Two bosons in a harmonic trap with a barrier, in one dimension

Two bosons (ħ = m = 1) move in the continuum on the whole line, in the potential v(x) = 0.125x² + 3 exp(−x²). They have the softened dipolar repulsion w(r) = 0.5/(r² + 1)^(3/2). E is the lowest level, and E′ the second level.

Bounds, including those on v, orbital energies and Onsager's cost, are rounded outwards (lower ones down, upper ones up). Gaps come from the printed numbers.

Cutting the line at ±7 with Neumann conditions can only lower E, and v ≥ 6.125 outside. With one or two particles out there, their repulsion dropped and the rest bounded as below, the energy is at least 1.080 + 6.125 = 7.205 or 2 × 6.125 = 12.250. So a lower bound for |x| < 7 holds on the whole line, up to 7.205.

Inside the cuts, orbitals 1 to 3 have energies of at least 1.0808, 1.1020, 2.0389. Dropping w gives E ≥ 2 × 1.0808 = 2.1616.

Onsager: w is positive definite, so the two particles with countercharges 0.7 and 0.7 at −2 and 2 have energy ≥ 0, self-terms included. In place of their repulsion, v gains 0.7w(|x + 2|) + 0.7w(|x − 2|), at a cost of ½(2 + 0.7² + 0.7²)w(0) + 0.49w(4) ≤ 0.749. The new levels inside the cuts give E ≥ 2 × 1.320 − 0.749 = 1.891, worse than dropping w.

A preliminary trial state gives E ≤ 2.2. Bazley's inequality w ≥ P[P(w + c)⁻¹P]⁻¹P − c holds for any projection P and shift c > 0. If P keeps the orbital products with energy under the cutoff 2.2 + c, all others stay at or above 2.2, and a finite matrix gives the bound. For the orbitals (1,1) alone, ⟨w⟩ ≈ 0.146 would become 1/1.227 − 0.7 ≈ 0.115 at c = 0.7. The cutoff 2.9 keeps (1,1), (1,2) and (2,2), where 1/(w + 0.7) ≈ [[1.227, 0, −0.184], [0, 1.042, 0], [−0.184, 0, 1.224]]. From unrounded entries and orbital energies, H becomes [[2.295, 0, 0.125], [0, 2.443, 0], [0.125, 0, 2.340]], which gives 2.190. The final trial state's main configurations in the first eight orbitals have these uncertified weights.
orbitals | energy | in that matrix's lowest state | in the final trial state
(1,1) | 2 × 1.0808 = 2.1616 | 0.5872 | 0.5831
(2,2) | 2 × 1.1020 = 2.2040 | 0.4128 | 0.4168
all others | – | under 0.0005 | 0.0001

Rayleigh–Ritz with walls at ±7 gives upper bounds, and gaps are relative to w's effect, 0.0290.
c | cutoff | Neumann states | lower | upper | gap | time
0.7 | 2.9 | 3 | 2.19038 | 2.19074 | 1.2% | 30 ms
2 | 4.2 | 12 | 2.190531 | 2.190581 | 0.17% | 30 ms
5 | 7.2 | 45 | 2.1905470 | 2.1905523 | 0.018% | 40 ms
At the fixed cutoff 4.2, c = 0.1 gives 2.190151, c = 1 gives 2.190490, c = 2 gives 2.190531 and c = 2.2 gives only the omitted states' 4.2 − 2.2 = 2. Altogether 2.1905470 ≤ E ≤ 2.1905523.

The same method encloses the other states.
state | bound without w (inside the cuts) | main orbitals and weight | lower | upper | minus E
second level | 2.1828 | (1,2), 99% | 2.4575073 | 2.4575101 | [0.2669550, 0.2669631]
third level | 2.2040 | (2,2), 58% | 2.4597070 | 2.4597096 | [0.2691547, 0.2691626]

Other repulsions give:
w | E | E′ − E
0.05/(r² + 1)^(3/2) | [2.17218, 2.17219] | [0.03903, 0.03905]
0.125/(r² + 1)^(3/2) | [2.17904, 2.17905] | [0.07435, 0.07437]
0.25/(r² + 1)^(3/2) | [2.18423, 2.18424] | [0.13849, 0.13851]
0.75/(r² + 1)^(3/2) | [2.19578, 2.19579] | [0.39095, 0.39097]